Ising model on the lattice of coupled ladders: how to share the energy among clusters

The infinite lattice of coupled ladders has sites (0,0), (3,0), repeated with periods (0,3) and (7,0), with metric R² = x² + y². Each site has a spin σ = ±1, and H = Σ J σᵢσⱼ − Σ h σᵢ, counting each pair once, with couplings labelled by symmetry class.

class | R² | example | pairs per site
1 | 9 | (0,0) to (0,3) | 1
1′ | 9 | (0,0) to (3,0) | 1/2
2 | 16 | (−4,0) to (0,0) | 1/2
3 | 18 | (0,0) to (3,3) | 1

Bound the ground-state energy per site, E₀, for (J₁, J₁′, J₂, J₃, h) = (2, 2, 1, 1, 5), (8, 8, 5, 6, 25) and (20, 10, −15, 6, 47).

With spatial averages M = ⟨σ⟩ and C = ⟨σᵢσⱼ⟩, the energy per site is E = J₁C₁ + (1/2)J₁′C₁′ + (1/2)J₂C₂ + J₃C₃ − hM. If a cluster's energy ε averages to E over its symmetry images, then E₀ ≥ min ε. Equal shares divide each coefficient by the number of such terms in the cluster. Optimized shares, from a linear program, move weight between terms that are congruent under the lattice's symmetries. Consistent marginals also allow differences of congruent products that are not in H, which average to zero too. Every bound is checked exactly on all states. The clusters need not be nested, and a site's letter also stands for its value.

sites | cluster | terms in M, C₁, C₁′, C₂, C₃ | states up to symmetry
5 | a (0,−3), b (0,0), c (3,0), d (7,0), e (0,3) | 5, 2, 1, 1, 2 | 24
8 | a (−7,0), b (−4,0), c (0,0), d (3,0), e (−7,3), f (−4,3), g (0,3), k (3,3) | 8, 4, 4, 2, 4 | 76
9 | a (−4,−3), b (0,−3), c (3,−3), d (−4,0), e (0,0), f (3,0), g (−4,3), k (0,3), l (3,3) | 9, 6, 3, 3, 4 | 288
12 | a (−4,−3), b (0,−3), c (−7,0), d (−4,0), e (0,0), f (3,0), g (−7,3), k (−4,3), l (0,3), m (3,3), o (−4,6), p (0,6) | 12, 8, 4, 4, 8 | 1072

The 5-site cluster can be checked by hand. The table below lists its states up to symmetry, with their sums of the terms in M, C₁, C₁′, C₂, C₃, and their energies.
For (2, 2, 1, 1, 5), equal shares for (M, C₁, C₁′, C₂, C₃) are (−1, 1, 1, 1/2, 1/2), which gives ε₁ ≥ −9/2. Adding (1/6)(a + e) + (1/2)d − (1/6)c − (2/3)b, which averages to 0, gives ε₁′ ≥ −19/6.
For (8, 8, 5, 6, 25), equal shares are (−5, 4, 4, 5/2, 3), which gives ε₂ ≥ −39/2. Adding (2/3)(a + e) + (5/2)d − (13/6)c − (5/3)b, which averages to 0, gives ε₂′ ≥ −91/6.
For (20, 10, −15, 6, 47), equal shares are (−47/5, 10, 5, −15/2, 3), which gives ε₃ ≥ −547/10. Adding −(11/10)(a + e) + (64/5)d − (53/5)b, which averages to 0, gives ε₃′ ≥ −67/2.

abcde | sums of its terms | 2ε₁ | 6ε₁′ | 2ε₂ | 6ε₂′ | 10ε₃ | 10ε₃′
+++++ | 5, 2, 1, 1, 2 | −1 | −3 | −9 | −27 | −235 | −235
++++− | 3, 0, 1, 1, 0 | −3 | −11 | −17 | −59 | −307 | −285
+++−+ | 3, 2, 1, −1, 2 | 1 | −3 | 1 | −27 | 103 | −153
+++−− | 1, 0, 1, −1, 0 | −1 | −11 | −7 | −59 | 31 | −203
++−++ | 3, 2, −1, −1, −2 | −7 | −19 | −39 | −91 | −117 | −117
++−+− | 1, 0, −1, −1, 0 | −5 | −15 | −23 | −51 | −69 | −47
++−−+ | 1, 2, −1, 1, −2 | −1 | −7 | −9 | −31 | −79 | −335
++−−− | −1, 0, −1, 1, 0 | 1 | −3 | 7 | 9 | −31 | −265
+−+++ | 3, −2, −1, 1, 2 | −9 | −19 | −37 | −91 | −547 | −335
+−++− | 1, 0, −1, 1, 0 | −3 | −3 | −13 | −27 | −219 | 15
+−+−+ | 1, −2, −1, −1, 2 | −7 | −19 | −27 | −91 | −209 | −253
+−+−− | −1, 0, −1, −1, 0 | −1 | −3 | −3 | −27 | 119 | 97
+−−++ | 1, −2, 1, −1, −2 | −7 | −11 | −35 | −59 | −229 | −17
+−−+− | −1, 0, 1, −1, 0 | 3 | 17 | 13 | 77 | 219 | 453
+−−−+ | −1, −2, 1, 1, −2 | −1 | 1 | −5 | 1 | −191 | −235
+−−−− | −3, 0, 1, 1, 0 | 9 | 29 | 43 | 137 | 257 | 235
−+++− | 1, −2, 1, 1, −2 | −5 | −19 | −25 | −91 | −379 | −335
−++−− | −1, −2, 1, −1, −2 | −3 | −19 | −15 | −91 | −41 | −253
−+−+− | −1, −2, −1, −1, 2 | −3 | −11 | −7 | −11 | −21 | 23
−+−−− | −3, −2, −1, 1, 2 | 3 | 1 | 23 | 49 | 17 | −195
−−++− | −1, 2, −1, 1, −2 | 3 | 13 | 11 | 37 | 109 | 365
−−+−− | −3, 2, −1, −1, −2 | 5 | 13 | 21 | 37 | 447 | 447
−−−+− | −3, 2, 1, −1, 2 | 13 | 45 | 61 | 213 | 667 | 923
−−−−− | −5, 2, 1, 1, 2 | 19 | 57 | 91 | 273 | 705 | 705

For (2, 2, 1, 1, 5), take σ = −1 only where 2x + 7y ≡ 0, 13 mod 14 (4-site cell). Its moments (M, C₁, C₁′, C₂, C₃) are (0, −1, −1, −1, 1), so E₀ ≤ −5/2. The table gives a lowest state of each cluster under equal shares, and its lower bounds. Gaps, in brackets, are relative to the ordering energy (a uniformly random configuration’s energy minus this one’s), 5/2. Consistent marginals gain nothing over optimized shares on these clusters.

sites | lowest state | equal | optimized
5 | +−+++ | −9/2 (80%) | −19/6 (27%)
8 | ++−++−++ | −3 (20%) | −5/2
9 | ++++−−+++ | −59/18 (31%) | −5/2
12 | +++−+−++−+−+ | −19/6 (27%) | −5/2

So E₀ = −5/2. On 5 sites equal shares pick +−+++, which, averaged over the cluster's symmetries, gives ⟨b⟩ = −1 but ⟨a⟩ = 1, although these are congruent.

For (8, 8, 5, 6, 25), take σ = −1 only where x + 7y ≡ 0, 3 mod 14 (4-site cell). Its moments are (0, −1, 1, −1, −1), so E₀ ≤ −25/2. Gaps, in brackets, are relative to the ordering energy, 25/2. Consistent marginals gain nothing over optimized shares on these clusters.

sites | lowest state | equal | optimized
5 | ++−++ | −39/2 (56%) | −91/6 (21%)
8 | ++−++−++ | −15 (20%) | −25/2
9 | ++++−−+++ | −319/18 (42%) | −25/2
12 | +−+−++++−+−+ | −89/6 (19%) | −25/2

So E₀ = −25/2. On 5 sites equal shares pick ++−++, which gives ⟨c⟩ = −1 but ⟨a⟩ = 1.

For (20, 10, −15, 6, 47), take σ = −1 only where 2x + y ≡ 0 mod 4 (8-site cell). Its moments are (1/2, 0, 0, 1, 0), so E₀ ≤ −31. Gaps, in brackets, are relative to the ordering energy, 31. Consistent marginals gain nothing over optimized shares on these clusters. An entry “same” repeats the bound to its left.

sites | lowest state | equal | optimized
5 | +−+++ | −547/10 (76%) | −67/2 (8.1%)
8 | +++++−−+ | −31 | same
9 | +++−−−+++ | −265/6 (42%) | −31
12 | +++++++−−+++ | −215/6 (16%) | −31

So E₀ = −31.

The linear programs for the two largest clusters took 0.1 s on 9 sites and 0.4 s on 12 sites.